Weighted cluster bounds for the Hubbard model on a chain with triangles, four-rings and four sites per cell at n = 1

Spin-½ electrons move on an infinite one-dimensional lattice with sites A, B, C and D in each cell. Each cell's bonds, with the far end's cell offset in brackets, are of five types:
  α: A–B, A–C
  β: B–C
  γ: B–D, D–C(1)
  δ: A–A(1)
  ζ: B–C(1)
Coordination numbers are 4 for A, B and C, and 2 for D.

  H = −Σ_bonds t T_ij + Σ_sites U d_i,

with T_ij = Σ_σ (c†_iσ c_jσ + h.c.), n_i = n_i↑ + n_i↓ and d_i = n_i↑ n_i↓. Here t = 1 and U = 5. There is n = 1 electron per site, and e is the ground-state energy per site. How well do clusters of 2 to 7 sites, and stars, bound e from below?

Bounds are rounded outwards (lower ones down, upper ones up), and levels are rounded down unless marked “about”. Unless stated otherwise, gaps and percentages come from the printed numbers.

Single bonds. Sharing each site's terms equally among its bonds writes H − μ Σ n_i, with μ = 2, as a sum of two-site operators h.
  α, 2 per cell (1 = A, 2 = B): h = −T_12 + 1.25(d_1 + d_2) − 0.5(n_1 + n_2). With N = 0 to 4 electrons the lowest levels are 0, −1.5, −0.375 − 0.125√281 ≥ −2.4704, −1.25 and 0.5.
  β, 1 per cell (1 = B, 2 = C): the same h as α.
  γ, 2 per cell (1 = B, 2 = D): h = −T_12 + 1.25 d_1 + 2.5 d_2 − 0.5 n_1 − n_2. The levels are 0, −0.75 − 0.25√17 ≥ −1.7808, −2.7728, −0.375 − 0.125√73 ≥ −1.4431 and 0.75.
  δ, 1 per cell (1 = A, 2 = A): the same h as α.
  ζ, 1 per cell (1 = B, 2 = C): the same h as α.
A cell has ⟨Σ n_i⟩ = 4, so e ≥ [2 × (−2.4704) − 2.4704 + 2 × (−2.7728) − 2.4704 − 2.4704 + 2 × 4]/4 = −2.4744.

Stars. Give each site its own terms, with μ = 2.5, and half of each of its bonds. Its neighbours then enter through a single orbital 2, with hopping ½√(Σt²).
  A: Σt² = 4 × 1², so h = −T_12 + 5 d_1 − 2.5 n_1, with lowest levels 0, −1.25 − 0.25√41 ≥ −2.8508, −1.25 − 0.25√89 ≥ −3.6085, −1.25 − 0.25√41 ≥ −2.8508 and 0 for N = 0 to 4.
  B and C: Σt² = 4 × 1², so h = −T_12 + 5 d_1 − 2.5 n_1, with lowest levels 0, −1.25 − 0.25√41 ≥ −2.8508, −1.25 − 0.25√89 ≥ −3.6085, −1.25 − 0.25√41 ≥ −2.8508 and 0 for N = 0 to 4.
  D: Σt² = 2 × 1², so h = −√0.5 T_12 + 5 d_1 − 2.5 n_1, with lowest levels 0, −1.25 − 0.25√33 ≥ −2.6862, −1.25 − 0.25√57 ≥ −3.1375, −1.25 − 0.25√33 ≥ −2.6862 and 0 for N = 0 to 4.
So e ≥ [−3.6085 + 2 × (−3.6085) − 3.1375 + 2.5 × 4]/4 ≥ −0.9908.

Upper bounds come from trial states. Uncorrelated sites, filled at random so as to minimize just the on-site terms, have energy 0. A Hartree–Fock state in a doubled cell (local spins up to 0.42, hardly any net spin) gives e ≤ −0.5230. Matrix-product states of bond dimension 16, 40 and 100 give e ≤ −0.6634, −0.6859 and −0.6907. A gap is the distance from a lower bound to −0.6907, relative to the energy 0.6907 gained over the uncorrelated sites.

Anderson's clusters. Averaging a ground state over the lattice's symmetries keeps its energy and gives equivalent terms equal means. The equivalent sites are B ~ C. So if a cluster operator h has the same total coefficient, for each type of term, as one cell of H − μ Σ n_i, then 4e − 4μ = ⟨h⟩, which is at least the lowest level λ of h over all sectors of particle number and Sᶻ. Each bound has its own best μ, and a cluster's means refer to a mixture of the lowest states of h with the right density. Several clusters (I, II, …) may share h, and then their λ add. In equal sharing, each of them counts once for every symmetric copy that it has per cell. The table gives the lower bound on e when each total is shared equally, and when the shares are optimized. Sites are named by position, so B1 is site B of cell 1.
row | sites | shape | bonds | largest sector | equal weights | optimized | gap | seconds
(a) | A0 B0 C0; B0 D0 C1; A0 B0 A1 | triangle; triangle; path | 2α 1β; 2γ 1ζ; 1α 1δ | 9 | −1.2804 | −1.1362 | 64% | 0.1
(b) | A0 B0 C0 D0; A0 B0 A1 C1 | triangle, one dangling site; 4-ring | 2α 1β 1γ; 2α 1δ 1ζ | 36 | −1.5232 | −1.2545 | 82% | 0.1
(c) | A0 B0 D0 C1; A0 B0 C0 A1 | triangle, one dangling site; triangle, one dangling site | 1α 2γ 1ζ; 2α 1β 1δ | 36 | −1.2133 | −1.0884 | 58% | 0.2
(d) | A0 B0 D0 A1 C1; A0 B0 C0 D0 C1 | triangle, 4-ring; two triangles | 2α 2γ 1δ 1ζ; 2α 1β 2γ 1ζ | 100 | −1.0630 | −0.9388 | 36% | 0.4
(e) | A0 B0 C0 D0 C1; A0 A1 B1 C1 A2 | two triangles; triangle, two dangling sites | 2α 1β 2γ 1ζ; 2α 1β 2δ | 100 | −0.9799 | −0.8472 | 23% | 0.3
(f) | A0 B0 C0 D0 A1 C1 | two triangles, 4-ring | 3α 1β 2γ 1δ 1ζ | 400 | −0.9641 | −0.8991 | 30% | 0.4
(g) | A0 B0 C0 D0 A1 B1 C1 | three triangles, 4-ring | 4α 2β 2γ 1δ 1ζ | 1225 | −0.8976 | −0.8490 | 23% | 0.6
With equal weights (b) loses to some smaller cluster. Optimized, (e) with 5 sites beats every equal-weight row.

Number the sites as listed, from 1. Row (a) has bonds α 12 13, β 23 in I, γ 12 23, ζ 13 in II and α 12, δ 13 in III. Its optimized weights, at μ = 3.06, round to
  h on I = −1.54(T_12 + T_13)/2 − T_23 + 0.26 d_1 + 5.27(d_2 + d_3)/2 − 0.54 n_1 − 3.94(n_2 + n_3)/2.
  h on II = −2(T_12 + T_23)/2 − T_13 + 4.77(d_1 + d_3)/2 + 5 d_2 − 2.21(n_1 + n_3)/2 − 3.06 n_2.
  h on III = −0.46 T_12 − T_13 + 3.4 d_1 + 1.34 d_3 − 0.04 d_2 − 1.78 n_1 − 0.74 n_3 + 0.03 n_2.
With 0, 1, 2, … electrons the lowest levels are about 0.00, −3.39, −6.068, −6.066, −5.94, −5.10, −3.43 on I; 0.00, −4.08, −6.926, −6.929, −5.80, −3.52, −0.77 on II; 0.00, −2.45, −3.795, −3.792, −3.791, −2.58, −0.28 on III. The proved minima give e ≥ [−6.0676 − 6.9290 − 3.7946 + 3.06 × 4]/4 = −1.1378. A separate certificate, not shown, has less rounded coefficients, and its own minima over all particle numbers give −1.1362.

Row (c) has bonds α 12, γ 23 34, ζ 24 in I and α 12 13, β 23, δ 14 in II. Its optimized weights, at μ = 2.99, round to
  h on I = −0.19 T_12 − 1.06 T_23 − 0.94 T_34 − T_24 − 0.02 d_1 + 2.84 d_2 + 2.3 d_4 + 5 d_3 + 0.02 n_1 − 1.66 n_2 − 1.49 n_4 − 2.99 n_3.
  h on II = −1.81(T_12 + T_13)/2 − T_23 − T_14 + 4.21 d_1 + 0.81 d_4 + 4.86(d_2 + d_3)/2 − 2.69 n_1 − 0.32 n_4 − 2.83(n_2 + n_3)/2.
The levels are about 0.00, −4.22, −7.41, −7.738, −7.736, −7.738, −6.87, −4.89, −2.12 on I; 0.00, −4.00, −7.07, −7.97, −8.577, −7.76, −6.43, −4.42, −1.80 on II. The proved minima give e ≥ [−7.7379 − 8.5775 + 2.99 × 4]/4 ≥ −1.0889. A separate certificate with less rounded coefficients gives −1.0884.

Row (d) has bonds α 12 45, γ 23 35, δ 14, ζ 25 in I and α 12 13, β 23, γ 24 45, ζ 25 in II. Its optimized weights, at μ = 3, round to
  h on I = −1.01(T_12 + T_45)/2 − 0.17(T_23 + T_35)/2 − T_14 − 0.25 T_25 + 4.8(d_1 + d_4)/2 + 0.38(d_2 + d_5)/2 + 0.43 d_3 − 2.78(n_1 + n_4)/2 − 0.34(n_2 + n_5)/2 − 0.31 n_3.
  h on II = −0.71 T_12 − 0.28 T_13 − T_23 − 1.27 T_24 − 0.56 T_45 − 0.75 T_25 + 0.2 d_1 + 6.86 d_2 + 1.64 d_3 + 1.12 d_5 + 4.57 d_4 − 0.22 n_1 − 3.82 n_2 − 0.97 n_3 − 0.87 n_5 − 2.69 n_4.
The levels are about 0.00, −2.51, −4.28, −4.67, −4.98, −5.085, −5.087, −5.01, −4.83, −3.40, −1.25 on I; 0.00, −5.11, −8.56, −9.81, −10.674, −10.670, −10.58, −10.17, −9.27, −6.92, −2.75 on II. The proved minima give e ≥ [−5.0874 − 10.6742 + 3 × 4]/4 = −0.9404. A separate certificate with less rounded coefficients gives −0.9388.

Row (e) has bonds α 12 13, β 23, γ 24 45, ζ 25 in I and α 23 24, β 34, δ 12 25 in II. In its certificate, at μ = 2.97, h is the sum over rows of the coefficient times the average of the operators.
operators | equal share | mean at equal shares (uncertified) | optimized coefficient, rounded
T_ij on α bonds, total −2:
  I: T_12 | 1/3 | 0.59 | −0.55
  I: T_13 | 1/3 | 1.48 | −0.11
  II: T_23, T_24 | 1/3 | 0.43 | −1.34
T_ij on β bonds, total −1:
  I: T_23 | 2/3 | 0.53 | −0.75
  II: T_34 | 1/3 | 1.43 | −0.25
T_ij on γ bonds, total −2:
  I: T_24 | 1/2 | 0.63 | −1.31
  I: T_45 | 1/2 | 0.46 | −0.69
d_i on A, total 5:
  I: d_1 | 2/5 | 0.08 | 0.27
  II: d_1, d_5 | 2/5 | 0.13 | 0.49
  II: d_2 | 1/5 | 0.18 | 4.24
d_i on B and C, total 10:
  I: d_2 | 1/4 | 0.13 | 5.91
  I: d_3 | 1/4 | 0.09 | 0.84
  I: d_5 | 1/4 | 0.16 | 1.53
  II: d_3, d_4 | 1/4 | 0.08 | 1.72
n_i on A, total −2.97:
  I: n_1 | 2/5 | 0.90 | −0.18
  II: n_1, n_5 | 2/5 | 1.04 | −0.2
  II: n_2 | 1/5 | 1.00 | −2.59
n_i on B and C, total −5.94:
  I: n_2 | 1/4 | 0.92 | −3.13
  I: n_3 | 1/4 | 0.94 | −0.37
  I: n_5 | 1/4 | 1.03 | −1.11
  II: n_3, n_4 | 1/4 | 0.96 | −1.33
The terms that leave no choice add −T_25 + 5 d_4 − 2.97 n_4 on I; −(T_12 + T_25)/2 on II.
The levels are about 0.00, −4.86, −8.42, −9.19, −9.788, −9.788, −9.70, −9.35, −8.32, −5.95, −1.97 on I; 0.00, −3.15, −4.82, −5.16, −5.454, −5.482, −5.484, −5.36, −4.99, −4.06, −1.79 on II. The proved minima give e ≥ [−9.7885 − 5.4838 + 2.97 × 4]/4 ≥ −0.8481. A separate certificate with less rounded coefficients gives −0.8472. Equal weights let ⟨T_13⟩ in I exceed ⟨T_23⟩ in II by 1.05, and the optimum brings both to about 0.76.

Reweighting (e) gains 0.1327, or 46% of its gap at equal weights. By the unrounded bounds of separate runs, reweighting only T_ij gives 38% of that gain, only d_i gives 11% and only n_i gives 7%. Reweighting all but T_ij gives 33%, all but d_i gives 43% and all but n_i gives 47%.

The gap 0.1565 of (e) splits among the terms of H by the difference of their uncertified means:
term | coefficient per site | mean in the bound | in the best trial state | part of the gap
T_ij on α bonds | −0.5 | 0.7566 | 0.7633 | −0.003
T_ij on β bonds | −0.25 | 0.9852 | 0.7918 | 0.048
T_ij on γ bonds | −0.5 | 0.8469 | 0.9424 | −0.048
T_ij on δ bonds | −0.25 | 0.9848 | 0.7215 | 0.066
T_ij on ζ bonds | −0.25 | 0.7183 | 0.4371 | 0.070
d_i on A | 1.25 | 0.1673 | 0.1703 | 0.004
d_i on B and C | 2.5 | 0.1208 | 0.1251 | 0.011
d_i on D | 1.25 | 0.0923 | 0.0993 | 0.009

Result: −0.8472 ≤ e ≤ −0.6907, a gap of 23%. The lower bound comes from the separate certificate for row (e). The best mean-field energy found, −0.5230, is too high by 0.1677 to 0.3242.